Freezing one spin at a time: a lower bound for 1,4-dihydropyrazine in the Hubbard model

The molecule is C₄H₆N₂, with the SMILES C1=CNC=CN1. Its six heavy atoms, numbered in that order, have one π orbital each, and the six bonds are 1–2–3–4–5–6 and 1–6. The Hamiltonian is H = −t Σ hᵢⱼ + Σ εᵢnᵢ + U Σ nᵢ↑nᵢ↓, where hᵢⱼ = Σσ (c†ᵢσ cⱼσ + h.c.) hops along a bond. Here t = 1 and U = 3, so energies are in units of t. The site energy εᵢ is −3 on nitrogens 3 and 6, and 0 elsewhere.

We bound E₀, the lowest energy of this finite lattice model with eight π electrons, from below using only 6×6 matrices.

Bounds are rounded outwards (lower ones down, upper ones up, after a tiny safety margin that can shift even round values), unless marked “about”. Gaps and percentages come from the printed numbers.

The Hückel levels are −3.7321, −3.4495, −1, −0.2679, 1 and 1.4495, so eight free electrons close a shell below a gap of 1.2679. Minimizing the one-body part and the interaction separately gives about −10.899. From above, the best determinant found, which breaks spin symmetry with |n↑ − n↓| up to 0.67, gives −8.5250 and a numerical eigenvector of spin 0 over 225 determinants gives E₀ ≤ −9.0851, a correlation energy of 0.5601.

Every multiplet has a state with four electrons of each spin. Write H = H↑ + H↓, where H↑ has the up spins' one-body terms and half of the interaction. The down electrons don't move in H↑ (a Falicov–Kimball model), so its minimum is found by freezing them on four atoms, raising those by 1.5, and filling the lowest four levels. H↓ has the same minimum. There are 15 patterns, in 6 symmetry classes, and all were bounded in interval arithmetic in <0.01 s. A bond is cut if just one of its ends holds a frozen electron.

frozen on | equivalent patterns | bonds cut | moving electrons there | energy ≥
{1, 2, 4, 5} | 1 | 4 | 2.06 | −5.3424
{1, 2, 3, 4} | 4 | 2 | 2.19 | −4.9471
{1, 2, 3, 5} | 4 | 4 | 2.23 | −4.9045
{1, 3, 4, 6} | 2 | 4 | 2.35 | −4.5319
{2, 3, 4, 6} | 2 | 4 | 2.38 | −4.5001
{1, 2, 3, 6} | 2 | 2 | 2.91 | −4.0480

With {1, 2, 4, 5} frozen, the filled levels are −3.500, −3.342, 0.500 and 1, and the next is 2.500. No pattern cuts more than its four bonds. Before rounding, the filled levels add up to the table's first energy, so E₀ ≥ 2×(−5.3424) = −10.6848. That closes 12% of the distance from −10.899 to the upper bound and leaves 286% of the correlation energy.

Nothing yet makes the frozen and the moving electrons share one density, as the two spins do at Sᶻ = 0 in any multiplet. Adding Σ wᵢ(nᵢ↑ − nᵢ↓) to H↑ and subtracting it from H↓ leaves H unchanged, and keeps the halves mirror images. A moving electron now pays wᵢ and a frozen one −wᵢ. The table gives mean densities per spin and atom for the pattern above, each rounded on its own, and tuned values of w, with w₁ = 0.

equivalent atoms | frozen | moving | trial state | w
1, 2, 4, 5 | 1 | 0.51 | 0.53 | 0
3, 6 | 0 | 0.97 | 0.94 | 0.4

lowest patterns now | bonds cut | filled levels' sum ≥ | Σw over the pattern | energy ≥
{1, 3, 4, 6} | 4 | −3.7888 | 0.8 | −4.5888
{1, 2, 3, 4} | 2 | −4.1883 | 0.4 | −4.5883
{1, 2, 4, 5} | 4 | −4.5660 | 0 | −4.5660
{2, 3, 4, 6} | 4 | −3.7483 | 0.8 | −4.5483
{1, 2, 3, 5} | 4 | −4.1382 | 0.4 | −4.5382
{1, 2, 3, 6} | 2 | −3.3071 | 0.8 | −4.1071

So E₀ ≥ 2×(−4.5888) = −9.1776, and the gap shrinks by 94%, to 17% of the correlation energy. For other electron numbers N the same steps give:

U | N | a lowest pattern at w = 0 | bonds cut | E₀ ≥ | with tuned w | E₀ ≤ (determinant)
3 | 6 | {1, 2, 4} | 4 | −14.356 | −11.795 | −11.056
3 | 10 | {1, 2, 3, 4, 5} | 2 | −2.798 | −2.650 | −2.539